What an optimal T2′ certificate looks like

Example 1: silylacetylene, in the valence orbitals of 6-31G

Silylacetylene (C₂H₄Si, SMILES C#C[SiH3], with its heavy atoms numbered from the left). Its nuclei are fixed at these points, in Å:
C1 0 1.98 0
C2 0 0.777 0
Si 0 −1.071 0
H4 0 3.032 0
H5 0.696 −1.527 1.206
H6 −1.393 −1.527 0
H7 0.696 −1.527 −1.206
We keep 16 electrons in 16 delocalized RHF/6-31G valence orbitals, freeze 14 core electrons and leave out everything beyond the span of the intrinsic atomic orbitals (built on a minimal ANO-RCC basis). They are named by their main parts. Filled in Hartree–Fock: 1 = σ(C1–C2), 2 = σ(C1–H4) − σ(C2–Si) − σ(Si–H5) − σ(Si–H6) − σ(Si–H7), 3 = σ(C1–H4), 4 = σ(C2–Si) − σ(Si–H5) − σ(Si–H6) − σ(Si–H7), 5 = πz(C1–C2) + σ(Si–H5) − σ(Si–H7), 6 = πx(C1–C2) + σ(Si–H5) − σ(Si–H6) + σ(Si–H7), 7 = πx(C1–C2), 8 = πz(C1–C2). Empty: 9 = πx*(C1–C2) + σ*(Si–H6), 10 = πz*(C1–C2) − σ*(Si–H5) + σ*(Si–H7), 11 = σ*(C2–Si), 12 = σ*(C2–Si) − σ*(Si–H5) − σ*(Si–H6) − σ*(Si–H7), 13 = πx*(C1–C2) + σ*(Si–H5) − σ*(Si–H6) + σ*(Si–H7), 14 = πz*(C1–C2) + σ*(Si–H5) − σ*(Si–H7), 15 = σ*(C1–H4), 16 = σ*(C1–C2) − σ*(C1–H4).

H is the Hamiltonian in these orbitals, defined by its integrals rounded to doubles, and E₀ is its lowest singlet energy, in this finite basis and not the continuum. Energies are in millihartree, measured from the Hartree–Fock energy, rounded to −366.83712 hartree. Hartree–Fock means the solution that our iterations reach, which need not be the lowest. Bounds are proved, rounding errors included, and other numbers are only computed. The bounds are rounded outwards, and the windows between them come from the printed numbers. A solve can stop short of its optimum, usually by under 0.1 millihartree, so two solves of the same program can differ slightly.

A lower bound L comes from a semidefinite program that writes H − L as a sum of squares, plus terms that vanish at this electron number and spin. The P, Q and G conditions supply the squares O†O in which O is a sum of terms a_p a_q (P), of terms a†_p a†_q (Q), or of terms a†_p a_q and a constant (G). The T2′ condition supplies (C + u)†(C + u) + (C + v)(C + v)†, whose three-body parts cancel. Here C is a sum of cubic terms a†_p a_q a_r, and u and v are sums of single annihilators. We use the doublet part of T2′, in which C has spin ½ and is a sum of terms E_pq a_r, where E_pq = a†_p↑ a_q↑ + a†_p↓ a_q↓. The dual program minimizes the energy over one- and two-electron density matrices that give the vanishing terms a zero mean and no allowed square a negative one. No real state need have these relaxed density matrices. A square's mean is a quadratic form in its coefficients, so each condition says that this form's matrix has no negative eigenvalue. To write it, we normal-order the terms with respect to Hartree–Fock, and count distinct products of spin-orbital operators as orthonormal.

An upper bound comes from a trial state, for which we try two or more choices of orbitals and starting point, suggested by a rough solve with T2′, and keep the most promising. Apart from the bound, we compute the state's second-order perturbation correction, from a random sample of its terms if there are too many to sum. After the rough solve, each solve starts near the trial state's density matrices or from an earlier solution, so a relaxed value that hardly affects the lower bound can stay too close to the trial state's.

A selected-CI trial state of about 500,000 determinants in localized orbitals gives E₀ ≤ −194.5, and second-order perturbation theory would lower its energy by 0.09. P, Q and G give E₀ ≥ −251.8, so the window between the bounds is 57.3 wide. Adding T2′ gives E₀ ≥ −196.4, a window of 1.9.

Where the energy is. The pair energy of two occupied orbitals is the mean of the terms of H that move an electron from each into the empty orbitals.
pair (a selection) | in the trial state | relaxed, with P, Q and G | relaxed, with T2′ too
1,1 | −4.7 | −7.1 | −4.7
1,8 | −9.8 | −11.9 | −9.9
2,2 | −3.2 | −5.9 | −3.3
2,3 | −5.0 | −7.4 | −5.1
2,4 | −4.3 | −7.7 | −4.4
3,3 | −8.4 | −10.9 | −8.4
4,4 | −6.9 | −10.4 | −7.0
4,8 | −5.2 | −7.7 | −5.3
5,6 | −4.5 | −6.3 | −4.5
6,6 | −8.1 | −9.9 | −8.1
7,8 | −23.9 | −29.4 | −24.5
8,8 | −16.6 | −17.4 | −16.8

Where the slack is. The certificate isn't unique, since a conserved quantity such as N̂ times an annihilator can be moved between C and u and v. We move all of those out of C, which makes its coefficients traceless. A block's weight is the sum of its squared coefficients, its rank counts its orthogonal squares that weigh over 1 millihartree, and its slack is the mean of its squares in the trial state. The slacks add up to the window, apart from rounding. A spin multiplet of squares counts once in the rank, and in full in the weight. With T2′, the ranks can depend on how many squares our solver starts with, and need not be what the optimum requires. With P, Q and G alone:
block | rank | weight | slack
singlet P | 28 | 1400 | 3.28
triplet P | 8 | 1900 | 2.46
singlet Q | 31 | 2300 | 6.40
triplet Q | 10 | 1300 | 2.33
singlet G | 67 | 13000 | 31.35
triplet G | 38 | 5400 | 11.39
With T2′:
block | rank | weight | slack
singlet P | 7 | 640 | 0.03
triplet P | 0 | under 1 | 0.00
singlet Q | 8 | 940 | 0.05
triplet Q | 0 | under 1 | 0.00
singlet G | 7 | 1000 | 0.45
triplet G | 1 | 3.3 | 0.00
T2′ | 17 | 14000 | 1.33

Dressed annihilators. The Hartree–Fock state is annihilated by a_s if s is empty and by a†_s if s is filled. So call a_s the leading term of s, in u if s is empty and in v if it is filled. Let Z be the Gram matrix of the T2′ squares' coefficients, shared equally between the two spins, and let W be its block on the leading terms. Column s of Z W⁻¹ defines a square τ_s with the coefficient 1 on the leading term of s and 0 on the other leading terms. With no repulsion, W could be f − μ on the empty orbitals and μ − f on the filled ones, for the Fock matrix f and a Fermi level μ. The table compares them. It then gives, in thousandths, the trial state's mean of the leading term's square alone (n_s or 1 − n_s, for one spin), its mean of τ_s, and the mean of τ_s at the relaxed density matrices of P, Q and G, where a negative value is a violation. We start the solver with each W_ss near |f_ss − μ|. We stop it once the bound has settled, so a W_ss that hardly affects the bound can still be well off its optimal value.
orbital | f_ss | W_ss | leading term alone | τ_s | τ_s, relaxed
1 | −1028 | 669 | 8.3 | 0.08 | −3.5
2 | −787 | 483 | 8.1 | 0.09 | −5.2
3 | −715 | 413 | 10.2 | 0.09 | −5.4
4 | −547 | 260 | 13.9 | 0.22 | −11.2
5 | −503 | 255 | 14.7 | 0.10 | −5.7
6 | −503 | 255 | 14.7 | 0.10 | −5.7
7 | −396 | 126 | 33.7 | 0.34 | −4.1
8 | −396 | 126 | 33.7 | 0.34 | −4.1
9 | 264 | 200 | 32.4 | 0.32 | −7.3
10 | 264 | 200 | 32.4 | 0.32 | −7.3
11 | 328 | 261 | 11.5 | 0.29 | −7.4
12 | 415 | 374 | 15.3 | 0.10 | −9.1
13 | 483 | 409 | 13.9 | 0.11 | −5.2
14 | 483 | 409 | 13.9 | 0.11 | −5.2
15 | 582 | 467 | 11.6 | 0.06 | −4.5
16 | 1394 | 1191 | 6.1 | 0.03 | −2.2

Double excitations. If the state has the amplitude t on the excitation i↑ j↓ → a↑ b↓, then to first order τ_a needs the term −t E_bj a_i and τ_i the term t E_jb a_a, in order to vanish on it. First-order perturbation theory with the diagonal of f gives t = −(ai|bj)/Δ, where Δ = f_aa + f_bb − f_ii − f_jj. The trial state's counterpart is ⟨a†_a↑ a†_b↓ a_j↓ a_i↑⟩.
i,j → a,b (a selection) | (ai|bj) | Δ | first-order t | trial state | coefficient in τ_a | in τ_i
1,1 → 16,16 | 76 | 4844 | −0.016 | −0.019 | 0.017 | −0.018
2,2 → 11,11 | 36 | 2230 | −0.016 | −0.020 | 0.019 | −0.018
2,2 → 12,12 | 35 | 2404 | −0.015 | −0.020 | 0.013 | −0.016
2,3 → 15,15 | 41 | 2666 | −0.015 | −0.023 | 0.019 | −0.016
2,4 → 12,11 | −30 | 2077 | 0.014 | 0.020 | −0.018 | 0.018
2,5 → 12,14 | 29 | 2188 | −0.013 | −0.019 | 0.016 | −0.017
3,3 → 15,15 | 95 | 2594 | −0.037 | −0.054 | 0.047 | −0.040
4,4 → 11,11 | 65 | 1750 | −0.037 | −0.053 | 0.051 | −0.044
4,4 → 12,12 | 30 | 1924 | −0.016 | −0.022 | 0.018 | −0.018
5,5 → 10,10 | 32 | 1534 | −0.021 | −0.027 | 0.023 | −0.025
5,5 → 14,14 | 52 | 1972 | −0.026 | −0.039 | 0.032 | −0.029
6,6 → 9,9 | 32 | 1534 | −0.021 | −0.028 | 0.024 | −0.026
6,6 → 9,13 | −27 | 1753 | 0.015 | 0.024 | −0.020 | 0.019
6,6 → 12,12 | 47 | 1836 | −0.026 | −0.037 | 0.030 | −0.032
6,7 → 9,13 | 29 | 1646 | −0.018 | −0.025 | 0.023 | −0.022
7,6 → 9,13 | 18 | 1646 | −0.011 | −0.018 | 0.016 | −0.017
7,7 → 9,13 | 50 | 1539 | −0.032 | −0.043 | 0.042 | −0.041
7,7 → 13,13 | 42 | 1758 | −0.024 | −0.028 | 0.029 | −0.026
8,1 → 10,16 | 55 | 3082 | −0.018 | −0.019 | 0.018 | −0.019
8,5 → 10,10 | 24 | 1427 | −0.017 | −0.019 | 0.018 | −0.022
8,7 → 9,10 | 10 | 1320 | −0.008 | −0.029 | 0.023 | −0.026
8,7 → 10,9 | 79 | 1320 | −0.060 | −0.063 | 0.065 | −0.071
8,7 → 10,13 | 41 | 1539 | −0.027 | −0.027 | 0.028 | −0.029
8,8 → 10,10 | 100 | 1320 | −0.076 | −0.103 | 0.098 | −0.107

Other terms. These are the largest coefficients of E_pq a_r in some of the τ_s. Before each we give the integral (sr|pq), to which its product with a†_s contributes.

τ_11:
p,q,r | (sr|pq) | coefficient
16,16,4 | 98 | 0.14
9,13,4 | 50 | 0.14
12,12,4 | −25 | −0.14
10,14,4 | 50 | 0.14
1,1,4 | 85 | 0.13
5,5,4 | −22 | −0.13
6,6,4 | −22 | −0.13
16,16,11 | 302 | −0.12

τ_12:
p,q,r | (sr|pq) | coefficient
6,6,12 | 339 | 0.06
5,5,12 | 338 | 0.06
5,2,14 | 54 | 0.05
6,2,13 | 54 | 0.05
6,2,9 | −28 | −0.04
5,2,10 | −28 | −0.04
13,9,12 | −55 | −0.04
14,10,12 | −55 | −0.04

How the squares rebuild H. The term a†_s↑ a†_p↓ a_q↓ a_r↑ has the coefficient (sr|pq) in H. The T2′ squares supply it through products of a cubic term with a single operator from u or v, which can carry any of the four indices, and through products of two cubic terms. Up to rounding, the parts in each row add up to the integral.
integral (a selection) | value | single s | single r | single p | single q | two cubic terms | P | Q and G
(1,2|8,10) | 47 | 13 | 2 | 7 | 11 | 4 | 0 | 10
(2,3|2,3) | 95 | 3 | 9 | 3 | 9 | 31 | 0 | 40
(2,3|8,10) | 54 | 5 | 1 | 10 | 15 | 11 | 0 | 12
(2,3|9,13) | 60 | 8 | 4 | 4 | 11 | 33 | 0 | 1
(2,4|2,4) | 91 | 9 | 0 | 9 | 0 | 19 | 0 | 52
(2,4|11,12) | −58 | −12 | −6 | −7 | −13 | −18 | 0 | −2
(3,15|3,15) | 95 | 17 | 22 | 17 | 22 | −12 | 12 | 17
(4,11|9,13) | 50 | 16 | 21 | −1 | 4 | 5 | 0 | 5
(8,10|8,10) | 100 | 14 | 19 | 14 | 19 | −3 | 1 | 36
(9,13|9,13) | 96 | 3 | 15 | 3 | 15 | 41 | 15 | 2
(15,16|15,16) | 82 | −7 | 8 | −7 | 8 | 15 | 59 | 5

Example 2: silylacetylene with its C1–C2 bond stretched to 1.70 Å, in 6-31+G

The definitions and methods carry over from above, with every symbol now referring to this example.

Silylacetylene (C₂H₄Si, SMILES C#C[SiH3], with its heavy atoms numbered from the left), with its C1–C2 bond stretched from 1.20 to 1.70 Å. Its nuclei are fixed at these points, in Å:
C1 0 2.361 0
C2 0 0.661 0
Si 0 −1.187 0
H4 0 3.414 0
H5 0.696 −1.643 1.206
H6 −1.393 −1.643 0
H7 0.696 −1.643 −1.206
We keep 16 electrons in 44 localized RHF/6-31+G orbitals, and freeze 14 core electrons. Filled in Hartree–Fock: 1 = σ(C1–C2), 2 = πx(C1–C2), 3 = πz(C1–C2), 4 = σ(C1–H4), 5 = σ(C2–Si), 6 = σ(Si–H5), 7 = σ(Si–H6), 8 = σ(Si–H7). Empty: 9 = σ*(C1–C2), 10 = πx*(C1–C2), 11 = πz*(C1–C2), 12 = σ*(C1–H4), 13 = σ*(C2–Si), 14 = σ*(Si–H5), 15 = σ*(Si–H6), 16 = σ*(Si–H7). Outer (empty, and beyond the valence shells): 17–24 = s, s′, px, py, pz, px′, py′, pz′ on C1; 25–32 = s, s′, px, py, pz, px′, py′, pz′ on C2; 33–40 = s, s′, px, py, pz, px′, py′, pz′ on Si; 41 = s on H4; 42 = s on H5; 43 = s on H6; 44 = s on H7.

Energies are in millihartree, measured from the Hartree–Fock energy, rounded to −366.60467 hartree.

A selected-CI trial state of about 1.9 million determinants in localized orbitals gives E₀ ≤ −356.6, and second-order perturbation theory would lower its energy by 5.4. P, Q and G give E₀ ≥ −458.2, so the window between the bounds is 101.6 wide. Adding T2′ gives E₀ ≥ −367.0, a window of 10.4.

Where the energy is.
pair (a selection) | in the trial state | relaxed, with P, Q and G | relaxed, with T2′ too
1,1: σ(C1–C2), σ(C1–C2) | −17.6 | −23.6 | −18.1
1,3: σ(C1–C2), πz(C1–C2) | −27.5 | −33.2 | −28.2
1,4: σ(C1–C2), σ(C1–H4) | −5.3 | −7.7 | −5.7
1,5: σ(C1–C2), σ(C2–Si) | −5.3 | −7.8 | −5.6
2,3: πx(C1–C2), πz(C1–C2) | −37.9 | −47.4 | −38.4
2,4: πx(C1–C2), σ(C1–H4) | −7.6 | −10.8 | −8.0
2,5: πx(C1–C2), σ(C2–Si) | −9.2 | −14.3 | −9.8
3,3: πz(C1–C2), πz(C1–C2) | −37.1 | −39.0 | −37.3
4,4: σ(C1–H4), σ(C1–H4) | −16.8 | −24.2 | −17.3
5,5: σ(C2–Si), σ(C2–Si) | −11.2 | −19.2 | −11.7
7,7: σ(Si–H6), σ(Si–H6) | −16.6 | −21.5 | −17.1
7,8: σ(Si–H6), σ(Si–H7) | −2.7 | −5.2 | −3.1

Where the slack is. With P, Q and G alone:
block | rank | weight | slack
singlet P | 646 | 41000 | 11.67
triplet P | 534 | 66000 | 6.69
singlet Q | 22 | 1400 | 7.54
triplet Q | 1 | 35 | 0.32
singlet G | 294 | 34000 | 54.99
triplet G | 170 | 20000 | 20.30
With T2′:
block | rank | weight | slack
singlet P | 317 | 18000 | 0.19
triplet P | 267 | 24000 | 0.02
singlet Q | 5 | 310 | 0.13
triplet Q | 0 | under 1 | 0.00
singlet G | 42 | 2700 | 0.61
triplet G | 32 | 940 | 0.01
T2′ | 49 | 49000 | 9.33

Dressed annihilators.
orbital (a selection) | f_ss | W_ss | leading term alone | τ_s | τ_s, relaxed
1 σ(C1–C2) | −711 | 327 | 34.9 | 1.17 | −18.8
2 πx(C1–C2) | −333 | 45 | 120.9 | 4.38 | −11.8
3 πz(C1–C2) | −333 | 45 | 120.9 | 4.37 | −11.8
4 σ(C1–H4) | −827 | 404 | 15.2 | 0.59 | −11.7
5 σ(C2–Si) | −759 | 342 | 17.6 | 1.17 | −20.6
6 σ(Si–H5) | −580 | 266 | 14.8 | 0.78 | −9.5
7 σ(Si–H6) | −580 | 266 | 14.9 | 0.76 | −9.5
8 σ(Si–H7) | −580 | 266 | 14.8 | 0.79 | −9.5
9 σ*(C1–C2) | 439 | 358 | 32.8 | 1.42 | −13.3
10 πx*(C1–C2) | 121 | 106 | 113.0 | 4.10 | −24.6
11 πz*(C1–C2) | 121 | 106 | 113.0 | 4.09 | −24.6
12 σ*(C1–H4) | 616 | 529 | 12.1 | 0.52 | −3.8
13 σ*(C2–Si) | 315 | 279 | 14.2 | 1.12 | −8.5
14 σ*(Si–H5) | 407 | 381 | 12.6 | 0.55 | −6.9
15 σ*(Si–H6) | 407 | 380 | 12.7 | 0.54 | −6.9
16 σ*(Si–H7) | 407 | 381 | 12.6 | 0.55 | −6.9
17 outer s(C1) | 534 | 489 | 1.4 | 0.15 | −0.6
19 outer px(C1) | 650 | 540 | 3.7 | 0.22 | −1.5
33 outer s(Si) | 458 | 456 | 0.8 | 0.15 | −0.1
35 outer px(Si) | 334 | 353 | 1.5 | 0.16 | 0.0
41 outer s(H4) | 923 | 799 | 1.2 | 0.09 | 0.0

Off the diagonal:
orbitals (a selection) | f_st | W_st
1,5 (occupied) | −117 | 87
1,4 (occupied) | −102 | 78
6,8 (occupied) | −70 | 61
5,8 (occupied) | −59 | 49
28,31 (empty) | −407 | −343
20,23 (empty) | −401 | −340
12,41 (empty) | 391 | 327
25,26 (empty) | −390 | −321

Double excitations.
i,j → a,b (a selection) | (ai|bj) | Δ | first-order t | trial state | coefficient in τ_a | in τ_i
1,1 → 9,9: σ(C1–C2), σ(C1–C2) → σ*(C1–C2), σ*(C1–C2) | 159 | 2300 | −0.069 | −0.092 | 0.086 | −0.078
1,2 → 9,10: σ(C1–C2), πx(C1–C2) → σ*(C1–C2), πx*(C1–C2) | 117 | 1604 | −0.073 | −0.070 | 0.075 | −0.066
2,1 → 9,10: πx(C1–C2), σ(C1–C2) → σ*(C1–C2), πx*(C1–C2) | 24 | 1604 | −0.015 | −0.049 | 0.031 | −0.035
2,2 → 9,9: πx(C1–C2), πx(C1–C2) → σ*(C1–C2), σ*(C1–C2) | 25 | 1544 | −0.016 | −0.023 | 0.041 | −0.024
2,3 → 10,11: πx(C1–C2), πz(C1–C2) → πx*(C1–C2), πz*(C1–C2) | 120 | 908 | −0.132 | −0.117 | 0.152 | −0.111
2,4 → 10,12: πx(C1–C2), σ(C1–H4) → πx*(C1–C2), σ*(C1–H4) | 38 | 1897 | −0.020 | −0.021 | 0.020 | −0.019
2,5 → 10,13: πx(C1–C2), σ(C2–Si) → πx*(C1–C2), σ*(C2–Si) | −44 | 1528 | 0.029 | 0.026 | −0.023 | 0.025
3,2 → 10,11: πz(C1–C2), πx(C1–C2) → πx*(C1–C2), πz*(C1–C2) | 13 | 908 | −0.014 | −0.101 | 0.083 | −0.056
3,3 → 11,11: πz(C1–C2), πz(C1–C2) → πz*(C1–C2), πz*(C1–C2) | 146 | 908 | −0.161 | −0.238 | 0.249 | −0.177
4,2 → 10,12: σ(C1–H4), πx(C1–C2) → πx*(C1–C2), σ*(C1–H4) | 17 | 1897 | −0.009 | −0.025 | 0.022 | −0.015
4,4 → 12,12: σ(C1–H4), σ(C1–H4) → σ*(C1–H4), σ*(C1–H4) | 150 | 2886 | −0.052 | −0.071 | 0.059 | −0.052
5,2 → 10,13: σ(C2–Si), πx(C1–C2) → πx*(C1–C2), σ*(C2–Si) | −14 | 1528 | 0.009 | 0.025 | −0.019 | 0.018
5,5 → 13,13: σ(C2–Si), σ(C2–Si) → σ*(C2–Si), σ*(C2–Si) | 88 | 2148 | −0.041 | −0.054 | 0.051 | −0.040
7,7 → 15,15: σ(Si–H6), σ(Si–H6) → σ*(Si–H6), σ*(Si–H6) | 123 | 1974 | −0.062 | −0.090 | 0.079 | −0.074
7,7 → 43,43: σ(Si–H6), σ(Si–H6) → outer s(H6), outer s(H6) | 73 | 3246 | −0.022 | −0.024 | 0.020 | −0.010

Other terms.

τ_1, led by σ(C1–C2):
p,q,r | (sr|pq) | coefficient
9,9,1: σ*(C1–C2), σ*(C1–C2), σ(C1–C2) | 605 | −0.11
12,12,4: σ*(C1–H4), σ*(C1–H4), σ(C1–H4) | −23 | 0.09
1,1,1: σ(C1–C2), σ(C1–C2), σ(C1–C2) | 605 | −0.09
41,41,12: outer s(H4), outer s(H4), σ*(C1–H4) | 41 | −0.09
41,41,4: outer s(H4), outer s(H4), σ(C1–H4) | −31 | 0.08
1,9,9: σ(C1–C2), σ*(C1–C2), σ*(C1–C2) | 159 | −0.08
18,12,12: outer s′(C1), σ*(C1–H4), σ*(C1–H4) | 2 | −0.08
12,12,9: σ*(C1–H4), σ*(C1–H4), σ*(C1–C2) | 99 | −0.08

τ_4, led by σ(C1–H4):
p,q,r | (sr|pq) | coefficient
12,12,4: σ*(C1–H4), σ*(C1–H4), σ(C1–H4) | 652 | −0.23
41,41,4: outer s(H4), outer s(H4), σ(C1–H4) | 482 | −0.20
4,4,4: σ(C1–H4), σ(C1–H4), σ(C1–H4) | 699 | −0.14
23,12,12: outer py′(C1), σ*(C1–H4), σ*(C1–H4) | 15 | 0.10
18,12,12: outer s′(C1), σ*(C1–H4), σ*(C1–H4) | 22 | 0.10
41,41,12: outer s(H4), outer s(H4), σ*(C1–H4) | −105 | 0.10
23,12,41: outer py′(C1), σ*(C1–H4), outer s(H4) | −2 | 0.09
41,4,41: outer s(H4), σ(C1–H4), outer s(H4) | 64 | −0.09

τ_7, led by σ(Si–H6):
p,q,r | (sr|pq) | coefficient
43,43,7: outer s(H6), outer s(H6), σ(Si–H6) | 482 | −0.35
15,15,7: σ*(Si–H6), σ*(Si–H6), σ(Si–H6) | 496 | −0.21
43,43,15: outer s(H6), outer s(H6), σ*(Si–H6) | −144 | 0.21
43,15,15: outer s(H6), σ*(Si–H6), σ*(Si–H6) | −70 | 0.20
7,7,7: σ(Si–H6), σ(Si–H6), σ(Si–H6) | 566 | −0.19
43,15,43: outer s(H6), σ*(Si–H6), outer s(H6) | −75 | 0.16
15,43,7: σ*(Si–H6), outer s(H6), σ(Si–H6) | 121 | −0.15
43,7,43: outer s(H6), σ(Si–H6), outer s(H6) | 73 | −0.12

How the squares rebuild H.
integral (a selection) | value | single s | single r | single p | single q | two cubic terms | P | Q and G
(1,3|1,3) | 46 | 16 | 1 | 16 | 1 | 6 | 0 | 5
(1,3|17,21) | 26 | 14 | 2 | 1 | 3 | 6 | 0 | 0
(1,9|1,9) | 159 | 27 | 29 | 27 | 29 | 27 | 2 | 18
(4,12|4,12) | 150 | 20 | 35 | 20 | 35 | 5 | 15 | 19
(7,15|43,15) | −70 | −35 | −5 | −10 | −14 | 1 | −8 | 0
(7,43|15,43) | −75 | −11 | −29 | −2 | −26 | 2 | −8 | −1
(12,41|12,41) | 88 | −3 | −9 | −3 | −9 | 5 | 106 | 2
(15,43|15,43) | 90 | 0 | 4 | 0 | 4 | 6 | 75 | 0

Example 3: bicyclo[1.1.1]pentane, in the valence orbitals of 6-31G

The definitions and methods carry over from above, with every symbol now referring to this example.

Bicyclo[1.1.1]pentane (C₅H₈, SMILES C1C2CC1C2, with its heavy atoms numbered from the left). Its nuclei are fixed at these points, in Å:
C1 0 0 1.224
C2 0 0.93 0
C3 −1.06 0 −0.612
C4 0 −0.93 0
C5 1.06 0 −0.612
H6 −0.896 0 1.841
H7 0.896 0 1.841
H8 0 2.015 0
H9 −2.043 0 −0.145
H10 −1.147 0 −1.697
H11 0 −2.015 0
H12 2.043 0 −0.145
H13 1.147 0 −1.697
We keep 28 electrons in 28 delocalized RHF/6-31G valence orbitals, freeze 10 core electrons and leave out everything beyond the span of the intrinsic atomic orbitals (built on a minimal ANO-RCC basis). They are named by their main parts. Filled in Hartree–Fock: 1 = σ(C1–C2) + σ(C1–C4) + σ(C2–C3) + σ(C2–C5) + σ(C3–C4) + σ(C4–C5), 2 = σ(C1–C2) + σ(C1–C4) + σ(C1–H6) + σ(C1–H7) − σ(C2–C3) − σ(C2–C5) − σ(C3–C4) − σ(C3–H10) − σ(C4–C5) − σ(C5–H13), 3 = σ(C2–C3) − σ(C2–C5) + σ(C3–C4) + σ(C3–H9) + σ(C3–H10) − σ(C4–C5) − σ(C5–H12) − σ(C5–H13), 4 = σ(C1–C2) − σ(C1–C4) + σ(C2–C3) + σ(C2–C5) + σ(C2–H8) − σ(C3–C4) − σ(C4–C5) − σ(C4–H11), 5 = σ(C1–H6) + σ(C1–H7) + σ(C3–H9) + σ(C3–H10) + σ(C5–H12) + σ(C5–H13), 6 = σ(C2–H8) + σ(C4–H11), 7 = σ(C1–H6) − σ(C1–H7) − σ(C3–H10) + σ(C5–H13), 8 = σ(C1–H6) + σ(C1–H7) − σ(C3–H9) + σ(C3–H10) − σ(C5–H12) + σ(C5–H13), 9 = σ(C1–H6) − σ(C1–H7) − σ(C3–H9) + σ(C3–H10) + σ(C5–H12) − σ(C5–H13), 10 = σ(C2–C3) − σ(C2–C5) − σ(C3–C4) + σ(C4–C5), 11 = σ(C1–C2) − σ(C1–C4) − σ(C2–C3) − σ(C2–C5) + σ(C3–C4) + σ(C4–C5), 12 = σ(C1–H6) − σ(C1–H7) − σ(C2–C3) + σ(C2–C5) − σ(C3–C4) + σ(C3–H9) + σ(C4–C5) − σ(C5–H12), 13 = σ(C1–C2) + σ(C1–C4) − σ(C1–H6) − σ(C1–H7) − σ(C2–C3) − σ(C2–C5) − σ(C3–C4) + σ(C3–H10) − σ(C4–C5) + σ(C5–H13), 14 = σ(C1–C2) − σ(C1–C4) + σ(C2–C3) + σ(C2–C5) − σ(C2–H8) − σ(C3–C4) − σ(C4–C5) + σ(C4–H11). Empty: 15 = σ*(C1–C2) − σ*(C1–C4) − σ*(C2–C3) − σ*(C2–C5) − σ*(C2–H8) − σ*(C3–C4) + σ*(C4–C5) + σ*(C4–H11), 16 = σ*(C2–C3) − σ*(C2–C5) + σ*(C3–C4) + σ*(C4–C5), 17 = σ*(C1–C2) − σ*(C1–C4) + σ*(C2–C3) + σ*(C2–C5) + σ*(C3–C4) − σ*(C4–C5), 18 = σ*(C1–H6) − σ*(C1–H7) + σ*(C2–C3) − σ*(C2–C5) − σ*(C3–C4) − σ*(C3–H10) − σ*(C4–C5) + σ*(C5–H13), 19 = σ*(C1–C2) + σ*(C1–C4) + σ*(C2–C3) + σ*(C2–C5) − σ*(C3–C4) − σ*(C3–H9) + σ*(C4–C5) − σ*(C5–H12), 20 = σ*(C1–H6) + σ*(C1–H7) + σ*(C2–H8) + σ*(C3–H9) + σ*(C3–H10) + σ*(C4–H11) + σ*(C5–H12) + σ*(C5–H13), 21 = σ*(C1–H6) + σ*(C1–H7) − σ*(C2–H8) + σ*(C3–H9) + σ*(C3–H10) − σ*(C4–H11) + σ*(C5–H12) + σ*(C5–H13), 22 = σ*(C1–C2) + σ*(C1–C4) + σ*(C3–H9) − σ*(C3–H10) + σ*(C5–H12) − σ*(C5–H13), 23 = σ*(C1–H6) − σ*(C1–H7) − σ*(C2–C3) + σ*(C2–C5) + σ*(C3–C4) − σ*(C3–H10) + σ*(C4–C5) + σ*(C5–H13), 24 = σ*(C3–H9) + σ*(C3–H10) − σ*(C5–H12) − σ*(C5–H13), 25 = σ*(C1–H6) + σ*(C1–H7) − σ*(C3–H10) − σ*(C5–H13), 26 = σ*(C1–H6) − σ*(C1–H7) − σ*(C3–H9) + σ*(C3–H10) + σ*(C5–H12) − σ*(C5–H13), 27 = σ*(C2–H8) − σ*(C4–H11), 28 = σ*(C1–C2) + σ*(C1–C4) − σ*(C2–C3) − σ*(C2–C5) + σ*(C2–H8) + σ*(C3–C4) − σ*(C4–C5) + σ*(C4–H11).

Energies are in millihartree, measured from the Hartree–Fock energy, rounded to −193.81178 hartree.

A selected-CI trial state of about 2 million determinants in localized orbitals gives E₀ ≤ −334.5, and second-order perturbation theory would lower its energy by 2.5. P, Q and G give E₀ ≥ −487.1, so the window between the bounds is 152.6 wide. Adding T2′ gives E₀ ≥ −340.9, a window of 6.4.

Where the energy is.
pair (a selection) | in the trial state | relaxed, with P, Q and G | relaxed, with T2′ too
4,6 | −7.0 | −10.7 | −7.1
4,10 | −4.4 | −7.5 | −4.5
4,14 | −5.4 | −8.0 | −5.5
6,6 | −6.7 | −9.0 | −6.8
6,14 | −10.1 | −13.2 | −10.3
8,12 | −5.7 | −8.0 | −5.9
9,12 | −4.8 | −7.5 | −5.0
9,13 | −4.8 | −7.5 | −5.0
10,10 | −8.0 | −10.4 | −8.2
10,11 | −6.6 | −9.8 | −6.9
10,12 | −7.2 | −9.1 | −7.5
14,14 | −6.7 | −10.1 | −7.0

Where the slack is. With P, Q and G alone:
block | rank | weight | slack
singlet P | 68 | 1700 | 5.51
triplet P | 19 | 4600 | 8.11
singlet Q | 69 | 3400 | 12.39
triplet Q | 20 | 2800 | 7.80
singlet G | 189 | 31000 | 93.68
triplet G | 98 | 9400 | 25.07
With T2′:
block | rank | weight | slack
singlet P | 16 | 1200 | 0.11
triplet P | 0 | under 1 | 0.00
singlet Q | 14 | 1700 | 0.12
triplet Q | 0 | under 1 | 0.00
singlet G | 15 | 3000 | 1.11
triplet G | 1 | 4.4 | 0.00
T2′ | 28 | 29000 | 5.01

Dressed annihilators.
orbital | f_ss | W_ss | leading term alone | τ_s | τ_s, relaxed
1 | −1237 | 924 | 6.6 | 0.13 | −4.3
2 | −911 | 651 | 8.9 | 0.16 | −5.5
3 | −911 | 651 | 8.9 | 0.16 | −5.5
4 | −856 | 598 | 9.8 | 0.20 | −6.3
5 | −730 | 505 | 10.7 | 0.18 | −6.2
6 | −674 | 450 | 11.1 | 0.19 | −7.0
7 | −617 | 397 | 11.9 | 0.18 | −6.4
8 | −617 | 397 | 11.9 | 0.18 | −6.4
9 | −494 | 287 | 13.0 | 0.18 | −4.7
10 | −459 | 242 | 19.2 | 0.37 | −10.7
11 | −459 | 242 | 19.2 | 0.37 | −10.7
12 | −446 | 236 | 16.5 | 0.33 | −9.0
13 | −445 | 236 | 16.5 | 0.33 | −9.0
14 | −435 | 224 | 16.2 | 0.32 | −7.9
15 | 481 | 305 | 16.2 | 0.31 | −8.9
16 | 496 | 311 | 17.6 | 0.33 | −8.6
17 | 496 | 311 | 17.6 | 0.33 | −8.7
18 | 521 | 344 | 15.1 | 0.31 | −9.5
19 | 521 | 344 | 15.1 | 0.32 | −9.5
20 | 541 | 395 | 11.9 | 0.19 | −5.3
21 | 623 | 470 | 12.0 | 0.16 | −9.1
22 | 678 | 499 | 11.5 | 0.19 | −6.2
23 | 678 | 500 | 11.5 | 0.19 | −6.2
24 | 693 | 526 | 10.7 | 0.14 | −5.3
25 | 693 | 527 | 10.7 | 0.14 | −5.2
26 | 770 | 587 | 10.4 | 0.13 | −4.3
27 | 773 | 584 | 10.2 | 0.17 | −5.1
28 | 874 | 643 | 9.7 | 0.18 | −7.2

Double excitations.
i,j → a,b (a selection) | (ai|bj) | Δ | first-order t | trial state | coefficient in τ_a | in τ_i
4,11 → 15,17 | 37 | 2292 | −0.016 | −0.021 | 0.018 | −0.019
6,6 → 21,21 | 41 | 2594 | −0.016 | −0.022 | 0.017 | −0.019
6,6 → 27,27 | 70 | 2894 | −0.024 | −0.034 | 0.027 | −0.026
7,7 → 23,23 | 42 | 2590 | −0.016 | −0.021 | 0.017 | −0.018
10,10 → 16,16 | 75 | 1910 | −0.039 | −0.053 | 0.052 | −0.048
10,10 → 18,18 | 39 | 1960 | −0.020 | −0.025 | 0.025 | −0.024
10,12 → 16,18 | −40 | 1922 | 0.021 | 0.027 | −0.028 | 0.025
10,12 → 18,16 | −29 | 1922 | 0.015 | 0.023 | −0.023 | 0.021
11,11 → 15,15 | 37 | 1880 | −0.020 | −0.026 | 0.027 | −0.026
11,14 → 17,15 | 32 | 1871 | −0.017 | −0.022 | 0.023 | −0.021
13,13 → 19,19 | 41 | 1932 | −0.021 | −0.028 | 0.029 | −0.028
14,6 → 27,20 | −43 | 2423 | 0.018 | 0.024 | −0.022 | 0.023
14,11 → 17,15 | 25 | 1871 | −0.013 | −0.021 | 0.020 | −0.019
14,14 → 15,15 | 34 | 1832 | −0.019 | −0.026 | 0.026 | −0.025
14,14 → 27,27 | 72 | 2416 | −0.030 | −0.037 | 0.037 | −0.032

Other terms.

τ_8:
p,q,r | (sr|pq) | coefficient
22,26,9 | −85 | 0.03
20,24,9 | 76 | −0.03
26,22,9 | −85 | 0.03
19,17,17 | 28 | −0.03
17,19,17 | 28 | −0.02
24,20,9 | 76 | −0.02
3,5,9 | 69 | −0.02
21,24,9 | 50 | −0.02

τ_15:
p,q,r | (sr|pq) | coefficient
27,27,14 | −49 | −0.05
23,26,11 | 40 | 0.04
22,26,10 | −40 | −0.04
26,23,11 | 40 | 0.04
26,22,10 | −40 | −0.04
7,9,11 | 36 | 0.04
8,9,10 | 36 | 0.04
2,5,11 | 37 | 0.04

τ_18:
p,q,r | (sr|pq) | coefficient
4,6,10 | 48 | 0.05
6,4,10 | 48 | 0.05
6,14,10 | −41 | −0.04
14,6,10 | −41 | −0.04
21,27,10 | −36 | −0.04
16,18,10 | 38 | 0.04
17,19,10 | 35 | 0.04
19,17,10 | 35 | 0.04

τ_21:
p,q,r | (sr|pq) | coefficient
6,14,14 | 40 | 0.04
6,4,27 | −107 | −0.04
14,6,27 | 104 | 0.04
6,6,20 | −81 | −0.04
27,21,14 | 37 | 0.04
21,27,14 | 37 | 0.04
14,6,14 | 40 | 0.04
4,6,14 | −33 | −0.03

How the squares rebuild H.
integral (a selection) | value | single s | single r | single p | single q | two cubic terms | P | Q and G
(2,5|11,15) | 37 | 7 | 1 | 10 | 11 | 3 | 0 | 6
(4,6|4,6) | 132 | 10 | 8 | 10 | 8 | 35 | 0 | 62
(4,6|21,27) | −107 | −19 | −12 | −12 | −27 | −31 | 0 | −5
(6,14|6,14) | 125 | 8 | 10 | 8 | 10 | 36 | 1 | 52
(6,14|21,14) | 40 | −1 | 9 | 20 | 11 | −1 | 0 | 2
(6,14|21,27) | 104 | 22 | 10 | 13 | 24 | 30 | 0 | 5
(10,15|22,26) | −40 | −12 | −12 | 0 | −3 | −4 | 0 | −8
(10,16|10,16) | 75 | 12 | 16 | 12 | 16 | −6 | 3 | 21
(14,27|14,27) | 72 | 7 | 21 | 7 | 21 | −7 | 6 | 16
(21,27|21,27) | 99 | 5 | 12 | 5 | 12 | 25 | 35 | 4
(23,26|23,26) | 96 | 8 | 9 | 8 | 9 | 32 | 23 | 7